Stretching zero-point energy of 2-bromo-1,3-butadiene

Consider the 9 bonds of 2-bromo-1,3-butadiene (SMILES C=CC(=C)Br), with the dihedral C–C–C–C near 180°, leaving out all other motion: 1 is C–Br (1.921 Å, a = 1.61 Å⁻¹); 2 is C–C (1.342 Å, a = 1.86 Å⁻¹); 3 is C–C (1.463 Å, a = 1.82 Å⁻¹); 4 is C–C (1.340 Å, a = 1.84 Å⁻¹); 5 is C–H (1.091 Å, a = 1.9 Å⁻¹); 6 is C–H (1.094 Å, a = 1.92 Å⁻¹); 7 is C–H (1.097 Å, a = 1.93 Å⁻¹); 8 is C–H (1.093 Å, a = 1.9 Å⁻¹); 9 is C–H (1.093 Å, a = 1.91 Å⁻¹). With Δrᵢ a bond's extension and aᵢ its Morse parameter, let xᵢ = aᵢΔrᵢ ∈ ℝ, pᵢ = −i∂/∂xᵢ and yᵢ = 1 − exp(−xᵢ). Wilson's kinetic matrix and B3LYP/def2-SVP force constants, rounded and without couplings under 0.4%, give symmetric matrices g and f. In cm⁻¹, H = p·gp + y·fy, with

p·gp = 4.2p₁² + 9.72p₂² + 9.31p₃² + 9.51p₄² + 65.5(p₅² + p₈²) + 66.8p₆² + 67.5p₇² + 66.1p₉² − 4p₁p₂ − 3.8p₁p₃ − 5.3(p₂p₃ + p₂p₅) − 4.9(p₂p₆ + p₄p₇) − 5.8p₃p₄ − 3.9p₃p₇ − 5.2p₄p₈ − 5p₄p₉ − 4.8p₅p₆ − 4.7p₈p₉,
y·fy = 27800y₁² + 68800y₂² + 41100y₃² + 71800y₄² + 39900y₅² + 38100y₆² + 36800y₇² + 39500y₈² + 39000y₉² + 6300y₁y₂ + 4600y₁y₃ + 6900y₂y₃ − 2200y₂y₄ + 760(y₂y₆ + y₃y₇) + 7800y₃y₄ − 870y₃y₈ + 1200y₄y₇ + 940y₄y₈ + 650y₄y₉.

Bound its lowest eigenvalue E. All claims are about this model, not about experiment.

Bounds, including any figure marked "at least", are rounded outwards (lower ones down, upper ones up); within lower bounds, ε and d·η/2 are rounded up, and the bonds' energies down. The percentages below come from the printed numbers.

Uncoupled, each bond would be a Morse oscillator with energy √(gᵢᵢfᵢᵢ) − gᵢᵢ/4, in all 340.652 + 815.333 + 616.252 + 823.951 + 1600.242 + 1578.631 + 1559.196 + 1592.118 + 1589.059 = 10515.434. Since |2gᵢⱼpᵢpⱼ| ≤ ε(gᵢᵢpᵢ² + gⱼⱼpⱼ²) for ε = |gᵢⱼ|/√(gᵢᵢgⱼⱼ), and likewise for f, paying for the cross terms leaves the shares (0.382, 0.204, 0.03, 0.389, 0.857, 0.866, 0.825, 0.859, 0.864) of the gᵢᵢ and (0.858, 0.838, 0.773, 0.884, 1, 0.992, 0.978, 0.98, 0.993) of the fᵢᵢ. So E ≥ 195.22 + 337.61 + 94.12 + 483.64 + 1482.53 + 1464.18 + 1401.78 + 1461.73 + 1472.9 = 8393.71, and with one quantum in bond 3 the next level is at least 8581.55.

Completing a square with any vector field F(x) gives p·gp ≥ div F − F·g⁻¹F. Take F = N(y − η) for a matrix N with diagonal d, so that div F = Σdᵢ(1 − yᵢ), and put η = f⁻¹d/2. What remains is a quadratic form, and

E ≥ tr N − d·η/2 whenever f − Nᵀg⁻¹N ⪰ 0.

For N = diag(153.2, 441.8, 269, 499.7, 1500.9, 1490.3, 1445.3, 1499.1, 1501.7) that matrix has the pivots 19900, 39700, 28000, 38200, 4180, 2530, 3120, 3130, 10.8, and E ≥ 8801 − 73.38. The choice N = √(gf) makes the matrix vanish. Its trace is half the sum of the harmonic frequencies 555.4, 1097.0, 1627.6, 1674.9, 3153.2, 3158.8, 3168.0, 3271.1, 3274.4, which before their rounding is at least 10490.12. It has d = (311.55, 796.83, 579.59, 807.43, 1615.26, 1594.01, 1574.29, 1606.96, 1604.21) and η = (0.00452, 0.00525, 0.00590, 0.00498, 0.0202, 0.0209, 0.0212, 0.0203, 0.0205), whose unrounded values give d·η/2 ≤ 89.04.

From above, take the product of exp(−bᵢ(1 − mᵢ)xᵢ + bᵢyᵢ), with b = (81.36, 84.13, 66.44, 86.89, 24.68, 23.88, 23.35, 24.56, 24.29) and means ⟨y⟩ = m = (0.00501, 0.00536, 0.00633, 0.00509, 0.0203, 0.0209, 0.0213, 0.0204, 0.0205). Its energy is 5213.38 (kinetic) + 5213.41 (variances) + 89.90 (m·fm). Ritz's method multiplies it by polynomials in y. Each distance below is to the best opposite bound, 10401.08 or 10401.58, relative to the anharmonic correction 89.04.

method | bound | distance | time
N diagonal | ≥ 8727.62 | 1880% | 40 ms
N on bonds that meet (33 entries) | ≥ 10356.5 | 51% | 100 ms
N full (81 entries) | ≥ 10401.08 | 0.56% | 60 ms
degree 0 (1 function) | ≤ 10516.7 | 130% | 70 ms
degree 2 (55 functions) | ≤ 10412.8 | 13% | 80 ms
degree 4 (715 functions) | ≤ 10402.7 | 1.8% | 200 ms
degree 6 (5005 functions) | ≤ 10401.58 | 0.56% | 600 ms

Temple's inequality cannot start, since 8581.55 is 1820 below the trial energy. So 10401.08 ≤ E ≤ 10401.58 for 2-bromo-1,3-butadiene, and the uncoupled value is too high by at least 110.

Forcing some entries of N to zero, and maximizing its trace again, shows what the 5 kinds of pair with the largest |NᵢⱼNⱼᵢ| are worth; the loss is the fall in the lower bound. Couplings are relative to the geometric mean of the diagonal, and the correlation of the y's is the Ritz state's.

pairs | bonds | in g | in f | correlation | loss
(3,4) | C–C, C–C | −0.308 | 0.072 | −0.199 | 160
(2,3) | C–C, C–C | −0.279 | 0.065 | −0.178 | 150
(1,3) | C–Br, C–C | −0.304 | 0.068 | −0.208 | 140
(1,2) | C–Br, C–C | −0.313 | 0.072 | −0.192 | 150
(2,5) | C–C, C–H | −0.105 | 0 | −0.051 | 92

For other masses, recalculate the full N, and the Ritz value at degree 6 with b and m adapted to the new g. A deuteron on bond 5 makes g₅₅ = 35.33 and 9976.52 ≤ E ≤ 9977.03. A deuteron on bond 6 makes g₆₆ = 35.99 and 9981.95 ≤ E ≤ 9982.46. A deuteron on bond 7 makes g₇₇ = 36.37 and 9985.55 ≤ E ≤ 9986.07. A deuteron on bond 8 makes g₈₈ = 35.33 and 9978.81 ≤ E ≤ 9979.31. A deuteron on bond 9 makes g₉₉ = 35.61 and 9979.11 ≤ E ≤ 9979.61. In this model deuterium therefore prefers bond 5 (C–H), by at least 1.7 cm⁻¹.

Gaps and ratios use the printed bounds unless stated. Intermediate decimals and uncertified values are each rounded from full precision. The final lower bound is that of the full N, kept to eight decimals.